Free energy of the spin-½ Heisenberg ferromagnet in a field on the simple cubic lattice at T = 5

The infinite simple cubic lattice has a site at each integer (x,y,z). Bonds join sites that differ by (1,0,0), (0,1,0) or (0,0,1). Each site has Pauli matrices σ = (X, Y, Z), and H is the sum of −σᵢ·σⱼ over bonds and −Zᵢ over sites. Bound f = −T ln tr e^(−H/T) per site.

Bounds are rounded outwards (lower ones down, upper ones up). Gaps and their scale Δ come from the printed numbers, and Δ is rounded up.

Cover the lattice with copies of a tile of N sites. The product of their Gibbs states gives Nf ≤ −T ln tr e^(−H_tile/T) + ⟨cut bonds⟩ (Gibbs–Bogoliubov). For a lower bound, put bonds related by H's symmetries in one class, and divide each coupling in the tile by the share of its class that the tiles keep. H is then the mean of that tiling's symmetric images, and as f is concave in H, Nf is at least the scaled tile's free energy.

The tile 1 = (0,0,0), 2 = (0,0,1), repeated by (1,0,0), (0,1,0) and (0,0,2), has these levels, with Sᶻ = ΣZᵢ/2.
total spin 0: 3
total spin 1: −1
These are without the field, which adds −2 Sᶻ.
The trace is e^(3/5) + e^(1/5) + e^(−1/5) + e^(−3/5) ≈ 4.4111, and the cut bonds add −0.2587, so f ≤ −3.8396. Scaling 1–2 by 6 makes the trace e^(8/5) + e^(6/5) + e^(4/5) + e^(−18/5) ≈ 10.526, so f ≥ −5.8847.

The tile 1 = (0,0,−1), 2 = (0,0,0), 3 = (0,0,1), repeated by (1,0,0), (0,1,0) and (0,0,3), has these levels.
total spin 1/2: 0, 4
total spin 3/2: −2
These are without the field, which adds −2 Sᶻ.
The trace is e^(1) + e^(3/5) + 2e^(1/5) + 2e^(−1/5) + e^(−3/5) + e^(−1) ≈ 9.5374, and the cut bonds add −0.4021, so f ≤ −3.8927. Scaling 1–2, 2–3 by 9/2 makes the trace e^(12/5) + e^(2) + e^(8/5) + e^(6/5) + e^(1/5) + … ≈ 28.781, so f ≥ −5.5996.

The tile 1 = (0,−1,−1), 2 = (0,0,−1), 3 = (0,−1,0), 4 = (0,0,0), repeated by (1,0,0), (0,2,0) and (0,0,2), has these levels.
total spin 0: 0, 8
total spin 1: 0 (×2), 4
total spin 2: −4
These are without the field, which adds −2 Sᶻ.
The trace is e^(8/5) + e^(6/5) + e^(4/5) + 3e^(2/5) + 4 + … ≈ 21.94, and the cut bonds add −0.573, so f ≤ −4.0036. Scaling 1–2, 1–3, 2–4, 3–4 by 3 makes the trace e^(16/5) + e^(14/5) + e^(12/5) + e^(2) + e^(8/5) + … ≈ 71.96, so f ≥ −5.3452.

The tile 1 = (0,−1,−1), 2 = (0,0,−1), 3 = (0,−1,0), 4 = (0,0,0), 5 = (0,−1,1), 6 = (0,0,1), repeated by (1,0,0), (0,2,0) and (0,0,3), has these levels.
total spin 0: the characteristic polynomial has the factor E³ − 15E² + 27E + 51, and the levels are −1.128, 1, 3.611, 5, 12.518
total spin 1: the characteristic polynomial has the factor E⁴ − 10E³ − 8E² + 138E + 7, and the levels are −3.486, 2 − √17, −1, −0.051, 3, 4.296, 5, 2 + √17, 9.241
total spin 2: −5, −3, −1 (×2), 3
total spin 3: −7
These are without the field, which adds −2 Sᶻ.
With them unrounded, the trace is e^(13/5) + e^(11/5) + 2e^(9/5) + 3e^(7/5) + e^(1.10) + … ≈ 109.234, and the cut bonds add −0.88834, so f ≤ −4.0593. Scaling 1–2, 1–3, 2–4, 3–4, 3–5, 4–6, 5–6 by 18/7 makes the trace e^(24/5) + e^(22/5) + e^(4) + e^(18/5) + e^(3.37) + … ≈ 511.6, so f ≥ −5.1980.

These are the bounds from the most compact tiles found, with times that leave out that search.
N | bonds kept | f ≥ | f ≤ | time
2 | 1 of 6 | −5.8847 | −3.8396 | 0.01 s
3 | 2 of 9 | −5.5996 | −3.8927 | 0.02 s
4 | 4 of 12 | −5.3452 | −4.0036 | 0.02 s
6 | 7 of 18 | −5.1980 | −4.0593 | 0.04 s
7 | 9 of 21 | −5.1230 | −4.0995 | 0.05 s
8 | 12 of 24 | −5.0264 | −4.1756 | 0.06 s
11 | 17 of 33 | −4.9935 | −4.1898 | 1 s
12 | 20 of 36 | −4.9464 | −4.2338 | 5 s

Now order the sites by z, then y, then x. Give each a shield, a few earlier sites, and let h be its bonds to earlier sites plus its field. By strong subadditivity, f is at least the mean over sites of ⟨h⟩ − T[S(site and shield) − S(shield)]. Each term alone is at least −T ln λmax(R), where R is e^(−h/T) traced over the site.
(0,0,0) has the earlier neighbours (−1,0,0), (0,−1,0), (0,0,−1), and R has eigenvalues 2.071 (×2), 2.225 (×2), 2.354, 2.515, 2.681, 2.850. Its shield then grows by (1,−1,0), (0,1,−1), (1,0,−1).
So −5 ln(2.850) gives f ≥ −5.24. The Markov entropy decomposition instead minimizes that mean over density matrices that agree wherever their images under H's symmetries overlap, with shields grown to k sites. Its gap to the best tiling's f ≤ −4.2338 is given relative to Δ = 1.24, the most that the best lower bound lets f lie below −T ln 2.
k | unknown averages | f ≥ | gap/Δ | time
3 | 15 | −4.9412 | 57% | 0.1 s
4 | 102 | −4.7507 | 42% | 1 s
5 | 401 | −4.7188 | 39% | 6 s
6 | 1473 | −4.6958 | 37% | 55 s

These are some uncertified averages in the density matrices that attain those bounds, with a dash where none of them holds the sites.
average | k = 3 | k = 4 | k = 6
⟨XX⟩ on (0,0,0), (1,0,0) | 0.200 | 0.163 | 0.138
⟨ZZ⟩ on (0,0,0), (1,0,0) | 0.365 | 0.417 | 0.433
⟨Z⟩ on (0,0,0) | 0.475 | 0.564 | 0.596
⟨ZZ⟩ on (0,0,0), (1,−1,0) | 0.413 | 0.411 | 0.409
⟨ZZ⟩ on (−1,0,0), (1,−1,0) | – | 0.446 | 0.450
⟨ZZ⟩ on (0,0,−1), (1,−1,0) | – | 0.446 | 0.446

With translations as the only lattice symmetry, k = 4 gives −4.8251. For comparison, the high-temperature series −T ln 2 − 5T⁻¹ − (31/6)T⁻³ is no bound. It is set beside the bounds on f here.
T | k = 4 ≥ | tiles ≤ | series
20 | −14.122 | −14.017 | −14.114
10 | −7.488 | −7.257 | −7.437
5 | −4.751 | −4.233 | −4.507
5/2 | −4.126 | −3.653 | −4.064
5/4 | −4.023 | −3.889 | −7.512